Delsarte–Yudin bounds for 45 pure states on ℂP⁶ with the frame potential (1 − r²)⁴

N = 45 pure states of a system with 7 levels act as classical particles. Unit vectors x and y have the distance r = √(1 − |⟨x,y⟩|²). The energy E sums (1 − r²)⁴ over all 990 pairs, and E₀ is its minimum.

Bounds are rounded outwards (lower ones down, upper ones up). Gaps come from the printed bounds.

With t = |⟨x,y⟩|², a pair has f(t) = t⁴. The zonal polynomials of ℂP⁶ are P₁ = (7t − 1)/6, P₂ = (36t² − 16t + 1)/21, P₃ = (165t³ − 135t² + 27t − 1)/56, P₄ = (715t⁴ − 880t³ + 330t² − 40t + 1)/126, … By the addition theorem, each structure factor S_k = 1 + (2/45) Σ_pairs P_k(t) is a sum of squares. For h = Σ c_k P_k,
E = 1012.5 c₀ − 22.5 h(1) + Σ_pairs (f − h) + 22.5 Σ_(k≥1) c_k S_k,
so E₀ ≥ 1012.5 c₀ − 22.5 h(1) if h ≤ f and c₁, c₂, … ≥ 0.

Where should h touch f? The uniform moments are ⟨t^j⟩ = 1/7, 1/28, … If S₁ to S_m vanished, a particle's 44 partners would have Σ t^j = 45⟨t^j⟩ − 1 = 38/7, 17/28, … up to j = m. Rule m, the Gauss or Radau quadrature for these sums, puts w partners at each root t of a polynomial. As f's derivatives are nonnegative, its Hermite interpolant there is an h ≤ f. Each has c_k ≥ 0, and proves E₀ ≥ 22.5 Σ w f. The last column is the rule's own 1 + Σ w P_(m+1)(t), which no real configuration can make negative. All entries are calculated from the unrounded t and w.
m | polynomial | t (w) | f(t) | lower bound | S_(m+1)
1 | 154t − 19 | 0.123 (44) | 0.0002317 | 0.22938 | 0.11
At m = 2 the rule needs w = −4.5 at t = 0. Rule 1 has S₃ = 1.5, S₄ = 0.86, S₅ = 1.0, S₆ = 1.0, S₇ = 0.98, and nothing negative up to k = 12, so by duality those degrees add nothing.

The tangent at t = 0.12 is, to 8 decimals,
h = 0.00020736 + 0.006912(t − 0.12)
= −0.00062208 + 0.006912t
= 0.00036535 + 0.00592457 P₁.
Here f − h = (t − 0.12)² f⁽²⁾(ξ)/2 ≥ 0, h(1) = 0.00628992 and E₀ ≥ 0.2283.

The best of 1000 numerical descents has, numerically, 45 inequivalent sites, with t from 0.101 to 0.139. Its verified energy gives 0.22938 ≤ E₀ ≤ 0.23791. Relative to the upper bound, the gap is 3.6% at degree 1.

Of the remaining gap of 0.00853, Σ (f − h) supplies 32.9% (all shares are uncertified, and from unrounded values). Here the trial's pairs are assigned to the relaxed optimum's nearest shell in t:
r | partners, relaxed | partners, trial | share of gap
0.936 | 44.0 | 44 | 32.9%
The S_k supply 67.1%. Forbidding P_k at degree 1 adds the last column to the relative gap. A 0 means zero within the solvers' tolerance.
k | c_k | relaxed S_k | trial S_k | share of gap | loss
1 | 0.00644 | 0 | 0.039 | 67.1% | 96%

No slack term can exceed the gap, so a ground state has every r ≥ 0.82 (by interval bounds on the last f − h; the trial's least is 0.928) and S₁ ≤ 0.00853/(22.5c₁) ≤ 0.059.